Which importance score picks the best cubic operators

Example 1: ammonia oxide, in 6-31G

Ammonia oxide (H₃NO, SMILES [NH3+][O-]). Its nuclei are fixed at these points, in Å:
N 0 0.535 0
O 0 −0.811 0
H3 0.486 0.913 0.841
H4 −0.971 0.913 0
H5 0.486 0.913 −0.841
We keep 14 electrons in 22 localized RHF/6-31G orbitals, and freeze 4 core electrons. Filled in Hartree–Fock: 1 = σ(N–O), 2 = σ(N–H3), 3 = σ(N–H4), 4 = σ(N–H5), 5 = s(O), 6 = px(O), 7 = pz(O). Empty: 8 = σ*(N–O), 9 = σ*(N–H3), 10 = σ*(N–H4), 11 = σ*(N–H5). Outer (empty, and beyond the valence shells): 12–15 = s, px, py, pz on N; 16–19 = s, px, py, pz on O; 20 = s on H3; 21 = s on H4; 22 = s on H5.

H is the Hamiltonian in these orbitals, defined by its integrals rounded to doubles, and E₀ is its lowest singlet energy, in this finite basis and not the continuum. Energies are in millihartree, measured from the Hartree–Fock energy, rounded to −130.87967 hartree. Hartree–Fock means the solution that our iterations reach, which need not be the lowest. Bounds are proved, rounding errors included, and other numbers are only computed. The bounds are rounded outwards, and the windows between them come from the printed numbers. A solve can stop short of its optimum, usually by under 0.1 millihartree, so two solves of the same program can differ slightly.

A lower bound L comes from a semidefinite program that writes H − L as a sum of squares, plus terms that vanish at this electron number and spin. The P, Q and G conditions supply the squares O†O in which O is a sum of terms a_p a_q (P), of terms a†_p a†_q (Q), or of terms a†_p a_q and a constant (G). The T2′ condition supplies (C + u)†(C + u) + (C + v)(C + v)†, whose three-body parts cancel. Here C is a sum of cubic terms a†_p a_q a_r, and u and v are sums of single annihilators. We use the doublet part of T2′, in which C has spin ½ and is a sum of terms E_pq a_r, where E_pq = a†_p↑ a_q↑ + a†_p↓ a_q↓. The dual program minimizes the energy over one- and two-electron density matrices that give the vanishing terms a zero mean and no allowed square a negative one. No real state need have these relaxed density matrices. A square's mean is a quadratic form in its coefficients, so each condition says that this form's matrix has no negative eigenvalue. To write it, we normal-order the terms with respect to Hartree–Fock, and count distinct products of spin-orbital operators as orthonormal.

An upper bound comes from a trial state, for which we try two or more choices of orbitals and starting point, suggested by a rough solve with T2′, and keep the most promising. Apart from the bound, we compute the state's second-order perturbation correction, from a random sample of its terms if there are too many to sum.

A selected-CI trial state of about 1.8 million determinants in localized orbitals gives E₀ ≤ −255.2, and second-order perturbation theory would lower its energy by 0.52. P, Q and G give E₀ ≥ −320.4, so the window between the bounds is 65.2 wide.

The whole T2′ matrix has rows for 22³ = 10648 index triples pqr. It gives E₀ ≥ −257.5, a window of 2.3. We now start from no triples, and add them in batches. In each round every score below proposes the remaining triples that it ranks highest, we solve with each proposal, and we keep the one that gains most. The batches' sizes are drawn at random, first as 2% to 4% of all triples and then as 45% to 90% of those that we have, and rounded to one figure. We stop once we have 97% of the whole matrix's gain, or when the next batch, before rounding, would take us past 70% of its triples. The triples pqr and prq go together, with the larger of their scores. We work out the scores with energies in hartree, and add 10⁻⁷ d_p d_q d_r to break ties. Here d_p is how far the trial state's occupation of p lies from Hartree–Fock's, and Γ_ps,qr = Σ_στ ⟨a†_pσ a†_sτ a_rτ a_qσ⟩ is the two-electron density matrix.
- median change: the median of d_p, d_q and d_r.
- occupied indices: how many of p, q and r are occupied in Hartree–Fock.
- integrals: the sum of (pq|sr)² over s ≠ r.
- amplitudes: the sum over s of the squared first-order amplitude (pq|sr)/(|f_p − f_q| + |f_s − f_r|), with f the diagonal of the spin-averaged Fock matrix, when q and r are occupied and p and s empty or the reverse.
- relaxed Γ: the sum of Γ_ps,qr² over s in the present relaxed density matrices, for p and s different from q and r.
- trial Γ: the sum of Γ_ps,qr² over s in the trial state, for p and s different from q and r.
- discrepancy: the sum over s of the squared difference between the present relaxed Γ_ps,qr and the trial state's.

In order of the orbitals, d = 0.041, 0.030, 0.030, 0.030, 0.018, 0.027, 0.027, 0.043, 0.030, 0.030, 0.030, 0.002, 0.005, 0.006, 0.005, 0.009, 0.016, 0.004, 0.016, 0.002, 0.002, 0.002.

Before trying a change, we find the lowest and the fifth-lowest eigenvalue of the enlarged T2′ matrix at the present relaxed density matrices, in thousandths. A negative eigenvalue is a violation, and any above −0.05 is shown as 0. For each proposal we also give its two highest triples, and its commonest patterns. A pattern such as e†ff says that p is an empty valence orbital and q and r are filled, and o is outer.

Round 1, with a batch of at most 300 triples.
score | highest triples | patterns | lowest eigenvalue | fifth
median change | (8,8,8) (1,8,8) | f†fe 15%, e†fe 13%, f†ff 11% | −4.7 | −2.0
occupied indices | (1,1,1) (1,4,1) | f†ff 100% | −2.5 | −1.2
integrals | (5,8,5) (1,8,8) | f†ff 18%, f†fo 16%, f†fe 13% | −4.8 | −1.6
amplitudes | (11,4,4) (9,2,2) | f†eo 28%, o†ff 26%, e†ff 19% | −4.2 | −1.7
relaxed Γ | (4,11,11) (2,9,9) | e†ff 30%, f†ee 26%, o†ff 19% | −9.8 | −4.9
trial Γ | (2,9,9) (4,11,11) | e†ff 27%, o†ff 23%, f†eo 21% | −5.4 | −2.1
discrepancy | (7,7,6) (6,7,6) | e†ff 28%, f†fe 26%, f†ff 16% | −11.5 | −4.1
Gains (here and below, from the unrounded bounds), largest first: relaxed Γ 4.9, discrepancy 2.7, amplitudes 2.6, trial Γ 2.5, integrals 1.3, median change 0.53, occupied indices 0.06.
The best proposal makes 300 triples and gives E₀ ≥ −315.6, a window of 60.4.

Round 2, with a batch of at most 200 triples.
score | highest triples | patterns | lowest eigenvalue | fifth
median change | (8,8,8) (8,8,1) | f†fe 16%, e†fe 13%, e†eo 11% | −4.6 | −3.5
occupied indices | (1,1,1) (1,4,1) | f†ff 100% | −6.0 | −2.8
integrals | (5,8,5) (8,8,1) | f†ff 21%, f†fe 19%, f†fo 17% | −7.8 | −4.1
amplitudes | (5,16,16) (4,22,11) | f†eo 36%, o†ff 26%, f†oo 20% | −5.8 | −3.7
relaxed Γ | (15,7,6) (13,7,6) | f†eo 32%, o†ff 24%, e†ff 21% | −5.6 | −4.0
trial Γ | (1,16,8) (5,16,16) | f†eo 41%, o†ff 17%, e†ff 11% | −5.2 | −3.1
discrepancy | (7,7,6) (6,7,6) | f†fe 44%, f†ff 32%, e†ff 20% | −6.3 | −4.7
Gains, largest first: relaxed Γ 10.7, amplitudes 10.5, integrals 9.1, trial Γ 8.1, discrepancy 6.7, median change 5.5, occupied indices 5.2.
The best proposal makes 499 triples and gives E₀ ≥ −304.9, a window of 49.7.

Round 3, with a batch of at most 400 triples.
score | highest triples | patterns | lowest eigenvalue | fifth
median change | (8,8,8) (8,8,1) | f†ff 17%, f†fe 17%, f†fo 16% | −6.6 | −4.9
occupied indices | (1,1,1) (1,4,1) | f†ff 86%, f†fe 14% | −9.5 | −6.1
integrals | (5,8,5) (8,8,1) | f†fo 21%, o†fo 15%, f†ff 15% | −10.1 | −5.3
amplitudes | (4,12,11) (2,12,9) | f†eo 45%, f†oo 27%, o†ff 22% | −3.8 | −1.9
relaxed Γ | (11,7,3) (9,7,3) | f†eo 30%, o†ff 30%, f†oo 14% | −4.1 | −3.2
trial Γ | (6,17,9) (6,17,11) | f†eo 37%, o†ff 18%, f†oo 14% | −3.6 | −2.4
discrepancy | (7,7,6) (6,7,6) | f†fe 30%, f†ff 22%, o†ff 14% | −9.2 | −5.9
Gains, largest first: integrals 15.5, discrepancy 13.0, relaxed Γ 10.3, occupied indices 10.0, trial Γ 9.5, amplitudes 9.1, median change 8.5.
The best proposal makes 898 triples and gives E₀ ≥ −289.4, a window of 34.2.

Round 4, with a batch of at most 700 triples.
score | highest triples | patterns | lowest eigenvalue | fifth
median change | (10,8,8) (9,8,8) | f†fo 23%, f†ff 16%, f†fe 14% | −3.7 | −2.3
occupied indices | (4,1,1) (2,1,1) | f†fe 44%, f†ff 41% | −5.0 | −3.6
integrals | (17,16,5) (19,16,5) | o†oo 15%, f†fo 11%, o†eo 11% | −3.8 | −2.7
amplitudes | (4,12,11) (2,12,9) | f†eo 41%, o†ff 28%, f†oo 26% | −3.6 | −1.9
relaxed Γ | (14,3,3) (14,2,2) | f†eo 34%, o†ff 29%, f†oo 19% | −4.0 | −3.1
trial Γ | (6,17,9) (6,17,11) | f†eo 37%, o†ff 21%, f†oo 17% | −3.9 | −2.5
discrepancy | (3,7,3) (2,7,2) | o†ff 33%, f†eo 17%, f†oo 13% | −4.5 | −3.3
Gains, largest first: relaxed Γ 14.2, trial Γ 14.0, amplitudes 12.9, discrepancy 10.8, integrals 10.7, median change 7.2, occupied indices 6.9.
The best proposal makes 1597 triples and gives E₀ ≥ −275.2, a window of 20.0.

Round 5, with a batch of at most 900 triples.
score | highest triples | patterns | lowest eigenvalue | fifth
median change | (10,8,8) (9,8,8) | f†fo 33%, f†ff 19%, f†fe 13% | −3.6 | −2.5
occupied indices | (4,1,1) (2,1,1) | f†fe 36%, f†ff 32%, f†fo 26% | −5.2 | −3.1
integrals | (17,16,5) (19,16,5) | o†oo 17%, o†fo 16%, f†fo 13% | −3.9 | −2.6
amplitudes | (5,17,8) (5,19,8) | f†oo 50%, f†eo 27%, o†ff 21% | −1.3 | −0.7
relaxed Γ | (17,1,1) (1,17,17) | f†oo 29%, f†eo 24%, o†ff 22% | −1.9 | −1.5
trial Γ | (6,19,11) (5,17,8) | f†eo 23%, f†oo 19%, o†ff 14% | −2.0 | −1.5
discrepancy | (3,7,3) (2,6,2) | f†oo 23%, o†ff 22%, f†fo 16% | −4.5 | −3.1
Gains, largest first: integrals 7.2, trial Γ 6.2, discrepancy 5.5, relaxed Γ 5.4, median change 5.3, occupied indices 5.1, amplitudes 3.8.
The best proposal makes 2497 triples and gives E₀ ≥ −268.0, a window of 12.8.

Round 6, with a batch of at most 2000 triples.
score | highest triples | patterns | lowest eigenvalue | fifth
median change | (10,8,8) (9,8,8) | e†fo 14%, o†fe 14%, f†fe 13% | −4.1 | −2.3
occupied indices | (7,1,1) (6,1,1) | f†fo 44%, f†fe 15%, f†ff 12% | −3.8 | −2.3
integrals | (2,3,3) (4,3,3) | o†oo 14%, o†fo 14%, o†eo 10% | −3.8 | −2.2
amplitudes | (5,17,8) (5,19,8) | f†oo 33%, f†fe 14%, f†eo 14% | −4.1 | −2.3
relaxed Γ | (3,19,15) (20,7,4) | f†oo 29%, f†eo 13%, o†ff 11% | −3.5 | −2.2
trial Γ | (6,19,11) (5,17,8) | f†oo 25%, f†eo 13%, f†fo 12% | −2.9 | −2.1
discrepancy | (3,7,3) (3,19,15) | f†oo 26%, f†fe 14%, f†eo 12% | −4.0 | −2.3
Gains, largest first: relaxed Γ 7.4, discrepancy 7.2, amplitudes 7.1, trial Γ 7.1, integrals 6.7, median change 6.3, occupied indices 6.1.
The best proposal makes 4496 triples and gives E₀ ≥ −260.6, a window of 5.4.

So 42% of the triples gain 59.8 of the possible 62.9, or 95%.

Example 2: chloramine with its N–Cl bond stretched to 2.65 Å, in 6-31G

The definitions and methods carry over from above, with every symbol now referring to this example.

Chloramine (ClH₂N, SMILES NCl), with its N–Cl bond stretched from 1.75 to 2.65 Å. Its nuclei are fixed at these points, in Å:
N 1.702 0.172 0
Cl −0.94 −0.032 0
H3 2.032 −0.327 0.823
H4 2.032 −0.327 −0.823
We keep 14 electrons in 20 localized RHF/6-31G orbitals, and freeze 12 core electrons. Filled in Hartree–Fock: 1 = sp(N), 2 = σ(N–Cl), 3 = σ(N–H3), 4 = σ(N–H4), 5 = s(Cl), 6 = pz(Cl), 7 = p(Cl). Empty: 8 = σ*(N–Cl), 9 = σ*(N–H3), 10 = σ*(N–H4). Outer (empty, and beyond the valence shells): 11–14 = s, px, py, pz on N; 15–18 = s, px, py, pz on Cl; 19 = s on H3; 20 = s on H4.

Energies are in millihartree, measured from the Hartree–Fock energy, rounded to −514.89692 hartree.

A selected-CI trial state of about 1 million determinants in localized orbitals gives E₀ ≤ −232.2, and second-order perturbation theory would lower its energy by 0.17. P, Q and G give E₀ ≥ −276.7, so the window between the bounds is 44.5 wide.

The whole T2′ matrix has rows for 20³ = 8000 index triples pqr. It gives E₀ ≥ −234.2, a window of 2.0. We now start from no triples, and add them in batches.
- least change: the least of d_p, d_q and d_r.
- product: d_p d_q d_r.
- occupied annihilators: how many of q and r are occupied in Hartree–Fock.
- weighted eigenvectors: the triple's diagonal element in the whole T2′ matrix at the present relaxed density matrices, times its squared coefficient in the ten lowest eigenvectors, each weighted by the size of its eigenvalue, and averaged over pqr and prq.

In order of the orbitals, d = 0.056, 0.413, 0.031, 0.031, 0.013, 0.012, 0.016, 0.438, 0.029, 0.029, 0.007, 0.010, 0.013, 0.004, 0.008, 0.008, 0.011, 0.011, 0.003, 0.003.

Round 1, with a batch of at most 300 triples.
score | highest triples | patterns | lowest eigenvalue | fifth
least change | (8,8,8) (2,8,8) | f†fe 29%, f†ff 21%, e†fe 19% | −9.8 | −6.8
product | (8,8,8) (2,8,8) | f†fe 19%, f†ff 15%, e†fe 10% | −5.6 | −1.5
occupied annihilators | (8,2,2) (2,2,2) | f†ff 49%, e†ff 26%, o†ff 25% | −1.4 | 0
amplitudes | (8,2,2) (2,8,8) | o†ff 28%, f†eo 26%, f†oo 23% | −6.1 | −3.0
relaxed Γ | (2,8,8) (8,2,2) | o†ff 24%, f†eo 20%, e†ff 16% | −6.1 | −4.0
discrepancy | (2,8,2) (8,8,2) | f†ff 36%, e†ff 15%, f†fe 12% | −8.8 | −3.5
weighted eigenvectors | (2,8,8) (8,2,2) | f†ff 17%, f†fe 13%, e†ff 13% | −11.7 | −6.0
Gains (here and below, from the unrounded bounds), largest first: weighted eigenvectors 7.3, relaxed Γ 6.0, least change 4.6, amplitudes 4.5, discrepancy 2.8, product 0.24, occupied annihilators 0.07.
The best proposal makes 300 triples and gives E₀ ≥ −269.5, a window of 37.3.

Round 2, with a batch of at most 100 triples.
score | highest triples | patterns | lowest eigenvalue | fifth
least change | (3,8,1) (2,3,1) | f†fe 36%, f†ff 28%, e†fe 24% | −2.2 | −1.3
product | (9,8,2) (10,8,2) | f†fe 20%, e†fe 14%, o†fe 14% | −2.2 | −1.1
occupied annihilators | (7,2,2) (5,2,2) | f†ff 56%, e†ff 28%, o†ff 16% | −1.8 | −0.7
amplitudes | (18,6,6) (6,18,18) | o†ff 39%, f†eo 30%, f†oo 21% | −2.5 | −1.5
relaxed Γ | (7,8,8) (18,7,6) | o†ff 38%, f†oo 22%, f†eo 18% | −2.9 | −1.6
discrepancy | (5,8,5) (4,8,4) | f†ff 71% | −2.9 | −1.1
weighted eigenvectors | (2,8,6) (8,6,2) | f†ff 21%, f†eo 20%, o†ff 11% | −4.3 | −2.3
Gains, largest first: relaxed Γ 4.4, weighted eigenvectors 4.2, amplitudes 3.8, least change 1.6, product 1.1, discrepancy 0.76, occupied annihilators 0.75.
The best proposal makes 400 triples and gives E₀ ≥ −265.0, a window of 32.8.

Round 3, with a batch of at most 300 triples.
score | highest triples | patterns | lowest eigenvalue | fifth
least change | (3,8,1) (2,3,1) | f†fe 35%, f†ff 25%, e†fe 21% | −4.8 | −3.5
product | (9,8,2) (10,8,2) | f†fe 19%, f†ff 17%, e†fe 14% | −4.5 | −2.5
occupied annihilators | (5,2,2) (13,2,2) | f†ff 51%, o†ff 31%, e†ff 18% | −4.1 | −1.8
amplitudes | (2,16,16) (5,15,8) | f†eo 37%, o†ff 29%, f†oo 27% | −5.0 | −2.1
relaxed Γ | (2,13,12) (18,5,5) | f†eo 29%, o†ff 25%, f†oo 14% | −5.4 | −3.5
discrepancy | (5,8,5) (3,8,3) | f†ff 31%, o†ff 21%, e†ff 11% | −5.3 | −3.2
weighted eigenvectors | (2,13,2) (2,5,5) | f†ff 14%, f†eo 14%, o†fe 11% | −7.4 | −5.2
Gains, largest first: weighted eigenvectors 11.7, relaxed Γ 10.2, amplitudes 8.0, discrepancy 6.4, least change 4.4, occupied annihilators 4.1, product 2.9.
The best proposal makes 700 triples and gives E₀ ≥ −253.3, a window of 21.1.

Round 4, with a batch of at most 300 triples.
score | highest triples | patterns | lowest eigenvalue | fifth
least change | (3,8,1) (3,2,1) | f†fe 35%, f†ff 26%, e†fe 20% | −2.1 | −1.3
product | (5,8,2) (17,8,8) | f†fe 21%, f†ff 17%, e†fe 12% | −1.9 | −1.1
occupied annihilators | (17,2,2) (18,2,2) | f†ff 46%, o†ff 35%, e†ff 19% | −2.7 | −0.9
amplitudes | (5,15,8) (2,12,12) | f†eo 35%, o†ff 30%, f†oo 26% | −2.3 | −1.1
relaxed Γ | (18,5,5) (20,4,1) | o†ff 32%, f†eo 23%, f†oo 15% | −2.4 | −1.5
discrepancy | (5,8,5) (6,7,6) | o†ff 33%, f†ff 19%, f†eo 17% | −2.5 | −1.5
weighted eigenvectors | (5,8,2) (5,5,3) | o†ff 16%, f†ff 16%, f†eo 13% | −3.4 | −2.4
Gains, largest first: weighted eigenvectors 5.5, relaxed Γ 5.3, amplitudes 4.7, discrepancy 3.6, occupied annihilators 2.2, least change 1.8, product 1.6.
The best proposal makes 999 triples and gives E₀ ≥ −247.8, a window of 15.6.

Round 5, with a batch of at most 600 triples.
score | highest triples | patterns | lowest eigenvalue | fifth
least change | (3,8,4) (4,8,3) | f†fe 24%, f†ff 20%, e†fe 10% | −1.7 | −1.0
product | (18,8,8) (18,8,2) | e†fo 14%, f†fe 14%, f†fo 14% | −1.8 | −1.0
occupied annihilators | (14,2,2) (3,4,2) | o†ff 54%, f†ff 33%, e†ff 13% | −1.9 | −0.9
amplitudes | (4,14,8) (3,14,8) | f†oo 36%, f†eo 30%, o†ff 28% | −1.1 | −0.8
relaxed Γ | (19,3,2) (20,4,2) | o†ff 27%, f†oo 26%, f†eo 22% | −1.9 | −1.1
discrepancy | (6,7,6) (5,5,1) | o†ff 34%, f†oo 21%, f†eo 14% | −1.9 | −1.0
weighted eigenvectors | (2,14,2) (18,7,7) | f†ff 14%, f†fo 11% | −3.4 | −2.2
Gains, largest first: weighted eigenvectors 6.3, relaxed Γ 4.3, discrepancy 3.3, occupied annihilators 2.8, amplitudes 2.8, least change 2.2, product 2.1.
The best proposal makes 1599 triples and gives E₀ ≥ −241.5, a window of 9.3.

Round 6, with a batch of at most 1000 triples.
score | highest triples | patterns | lowest eigenvalue | fifth
least change | (3,4,2) (4,3,2) | f†fo 18%, f†fe 14%, f†ff 12% | −0.8 | −0.5
product | (14,2,2) (19,8,2) | f†fo 18%, e†fo 13% | −1.2 | −0.9
occupied annihilators | (14,2,2) (3,4,2) | o†ff 31%, f†fo 15%, e†fo 13% | −1.4 | −1.0
amplitudes | (2,15,15) (2,13,13) | f†oo 46%, o†ff 27%, f†eo 21% | −0.8 | −0.5
relaxed Γ | (5,15,2) (9,10,3) | f†oo 34%, o†ff 22%, f†eo 15% | −1.1 | −0.8
discrepancy | (15,7,2) (17,4,3) | f†oo 36%, o†ff 27%, f†eo 12% | −0.9 | −0.6
weighted eigenvectors | (14,2,2) (18,17,6) | f†fo 16%, o†fo 14%, o†fe 11% | −1.9 | −1.5
Gains, largest first: weighted eigenvectors 4.9, relaxed Γ 3.0, occupied annihilators 2.5, product 2.3, discrepancy 2.1, amplitudes 1.7, least change 1.3.
The best proposal makes 2599 triples and gives E₀ ≥ −236.6, a window of 4.4.

Round 7, with a batch of at most 2000 triples.
score | highest triples | patterns | lowest eigenvalue | fifth
least change | (2,10,9) (3,7,2) | f†fo 19%, o†fo 15% | −0.6 | −0.4
product | (2,10,9) (1,18,8) | f†fo 21%, o†fo 13%, e†fo 11% | −0.7 | −0.5
occupied annihilators | (3,7,2) (4,7,2) | f†fo 29%, o†fo 25%, e†fo 13% | −0.8 | −0.5
amplitudes | (2,13,13) (3,11,8) | f†oo 25%, o†ff 11%, f†fo 11% | −0.7 | −0.5
relaxed Γ | (10,5,4) (9,5,3) | f†oo 24%, f†fo 16%, o†fo 13% | −0.6 | −0.5
discrepancy | (8,7,6) (7,8,6) | f†oo 24%, f†fo 16%, o†fo 14% | −0.7 | −0.5
weighted eigenvectors | (6,18,5) (2,18,5) | o†fo 24%, f†fo 14% | −1.0 | −0.8
Gains, largest first: weighted eigenvectors 2.0, relaxed Γ 1.6, discrepancy 1.5, occupied annihilators 1.4, amplitudes 1.3, product 1.2, least change 1.1.
The best proposal makes 4599 triples and gives E₀ ≥ −234.6, a window of 2.4.

So 57% of the triples gain 42.1 of the possible 42.5, or 99%.